Eight neutrons in the 0j15/2 shell with J = 0 and J = 2 pairing: bounds on the lowest I = 1 level

Eight neutrons occupy one j = 15/2 orbit, a finite basis of 16 states. In MeV,
H = −n₀ − 0.5 n₂,
where n_J counts the pairs of angular momentum J = 0, 2, …, 14. Bound E, the lowest of the four levels with total spin I = 1.

Bounds are rounded outwards (lower ones down, upper ones up), and the certificate's collected terms down. Gaps and percentages come from the printed numbers.

⟨H⟩ depends only on the mean n_J ≥ 0, so minimizing it under any conditions that every state obeys bounds E from below. There are 8·7/2 = 28 pairs, so E ≥ 28·(−1) = −28. Written as a sum over pairs, I² fixes X = 6 n₂ + 20 n₄ + 42 n₆ + 72 n₈ + 110 n₁₀ + 156 n₁₂ + 210 n₁₄ at I(I + 1) + 8·6·j(j + 1) = 2 + 3060 = 3062. These sum rules give −13.42, at n₀ ≈ 13.42 and n₁₄ ≈ 14.58.

The square of the rank-k multipole operator (k = 2, …, 15) can't be negative. Recoupled into pairs, it is G_k = 8 + 2 Σ R_k(J) n_J ≥ 0, with R_k(J) = −16{15/2 15/2 J; 15/2 15/2 k} (a 6j symbol). With v particles unpaired (the seniority), the quasi-spin Casimir gives n₀ = (8 − v)(10 − v)/32. The levels divide into 2 with v = 6 and 2 with v = 8, so n₀ ≤ 1/4.

Of these 15 inequalities the minimum violates eight. Each step imposes the violated one that raises the bound most. Only the closest runners-up are named, and bounds come from the unrounded minima.
1. G₁₅ ≈ 8 − 2 n₀ − 1.3725 n₂ − 0.5635 n₄ − 0.1342 n₆ − 0.0175 n₈ − 0.0011 n₁₀ − 3×10⁻⁵ n₁₂ − 2×10⁻⁷ n₁₄ is −18.8 there. Imposing G₁₅ ≥ 0 gives E ≥ −4.00, at n₀ ≈ 3.99, n₁₀ ≈ 14.86 and n₁₂ ≈ 9.15. In its place, G₃ (which was −27) would give −6.07, n₀ ≤ 1/4 would give −7.03 and G₇ (which was −24) would give −7.88.
2. Imposing n₀ ≤ 1/4 gives E ≥ −2.98, at n₀ = 1/4, n₂ ≈ 5.46, n₁₀ ≈ 9.75 and n₁₂ ≈ 12.54. In its place, G₁₁ (which was −10) would give −3.72, G₁₃ (which was −1.4) would give −3.86 and G₉ (which was −6.4) would give −3.95.
3. G₁₀ = 8 + (1560090 n₀ − 747270 n₂ + 527850 n₄ − 449190 n₆ + 474810 n₈ − 515014 n₁₀ − 244902 n₁₂ − 12054 n₁₄)/780045 is −7.10 there. Imposing G₁₀ ≥ 0 gives E ≥ −2.96, at n₀ = 1/4, n₂ ≈ 5.404, n₈ ≈ 4.584, n₁₀ ≈ 1.550 and n₁₂ ≈ 16.212. In its place, G₃ (which was −5.2) would give −2.98.
4. G₁₂ = 8 + (1114350 n₀ − 476330 n₂ + 180550 n₄ + 144670 n₆ − 414330 n₈ − 174930 n₁₀ − 17058 n₁₂ − 330 n₁₄)/557175 is −0.512 there. Imposing G₁₂ ≥ 0 gives E ≥ −2.93, at n₀ = 1/4, n₂ ≈ 5.36, n₆ ≈ 0.486, n₈ ≈ 4.41, n₁₀ ≈ 0.806 and n₁₂ ≈ 16.69. In its place, G₃ (which was −6.5) would give −2.95.
5. G₃ = 8 − (881790 n₀ + 642694 n₂ + 194470 n₄ − 236642 n₆ − 400722 n₈ − 164970 n₁₀ + 294294 n₁₂ + 248430 n₁₄)/440895 is −6.88 there. Imposing G₃ ≥ 0 gives E ≥ −2.84, at n₀ = 1/4, n₂ ≈ 5.167, n₆ ≈ 2.460, n₈ ≈ 4.171, n₁₀ ≈ 4.690, n₁₂ ≈ 4.697 and n₁₄ ≈ 6.566. In its place, G₈ (which was −8.4) would give −2.87.
6. G₅ = 8 − (25194 n₀ + 9386 n₂ − 8758 n₄ − 7462 n₆ + 6738 n₈ + 4914 n₁₀ − 9438 n₁₂ + 11154 n₁₄)/12597 is −1.25 there. Imposing G₅ ≥ 0 gives E ≥ −2.76, at n₀ = 1/4, n₂ ≈ 5.0034, n₆ ≈ 2.2827, n₈ ≈ 4.2425, n₁₀ ≈ 4.7309, n₁₂ ≈ 5.6065 and n₁₄ ≈ 5.8840.
Now all 15 hold, and G₁₅ is no longer tight. For a certificate, subtract the conditions with rounded multipliers, collect terms, and give all 28 pairs the lowest coefficient:
H ≥ H − 0.4425 (1/4 − n₀) − 0.003797 G₁₀ − 0.03765 G₁₂ − 0.1555 G₃ − 0.06543 G₅ − 0.001639 (X − 3062)
≥ 2.8089 − 0.1986 n₀ − 0.1986 n₂ − 0.0245 n₄ − 0.1987 n₆ − 0.1987 n₈ − 0.1987 n₁₀ − 0.1986 n₁₂ − 0.1986 n₁₄
≥ 2.8089 − 28·0.1987 ≥ −2.76.
Leaving out one group at a time, the linear program falls to −5.65 without the odd-rank G_k, to −3.55 without seniority and to −2.85 without the even-rank G_k.

Trial states in this sector bound E from above. One of greatest G₂, with n_J ≈ 0, 1.86, 2.45, 3.52, 4.57, 4.97, 4.71, 5.92, gives E ≤ −0.92. The best I = 1 vector in 519 determinants (0.2 s), with n_J ≈ 0.25, 1.51, 2.68, 2.79, 4.66, 4.78, 6.62, 4.70, gives E ≤ −1.00. The best vector's excess of 1.76 MeV over −2.76 comes from the certificate's terms (multiplier times value in the unrounded state), led by 0.1555·4.56 for G₃ (40%), 0.1742·2.68 for n₄ (27%), 0.06543·6.33 for G₅ (24%) and 0.03765·3.63 for G₁₂ (8%).

For O of the form a†a†a† (T1) or a†a†a (T2), the three-body terms of O†O + OO† ≥ 0 cancel, which leaves 40 matrix conditions on the n_J, of size ≤ 8. Step 6 violates 24, above all T2 at rank 9/2. That one implies −39 n₀ − 77 n₂ + 128 n₄ + 86 n₆ − 39 n₈ − 12 n₁₀ + 60 n₁₂ − 43 n₁₄ ≥ 0, where step 6 has −338, and this cut alone gives −2.47. With all 40, a minimum (uncertified) has n_J ≈ 0.25, 3.61, 1.42, 3.24, 3.86, 3.91, 5.36, 6.34.
conditions | E ≥ | gap | time
sum rules | −13.42 | 1242% | <1 ms
linear program | −2.76 | 176% | 2 ms
+ T1 | −2.52 | 152% | 20 ms
+ T2 | −2.06 | 106% | 50 ms
Gaps to the upper bound are shares of the 1 MeV spread of the pair energies. So −2.06 ≤ E ≤ −1.00 MeV, with the lower bound from the T2 row, whose own certificate isn't printed.

Nearby spins have these numbers of levels, two lower bounds and upper bound.
I | levels | linear program | + T1, T2 | E ≤
0 | 7 | −3.55 | −3.11 | −3.09
1 | 4 | −2.76 | −2.06 | −1.00
2 | 16 | −3.23 | −2.73 | −2.46
3 | 13 | −2.96 | −2.32 | −1.70
4 | 25 | −3.20 | −2.71 | −2.22
5 | 21 | −2.93 | −2.29 | −1.67
6 | 31 | −3.16 | −2.67 | −2.15
7 | 26 | −2.89 | −2.26 | −1.65
The ground state lies at or below −3.09. Run on all 32 possible spins, listed or not, the linear program leaves I = 0, 2, 4, 6 or 8 for it, the least bound among the rest being −3.04 at I = 10. Adding T1 and T2 proves that I = 0, the least bound among the rest being −3.04 at I = 10, where only the linear program was run.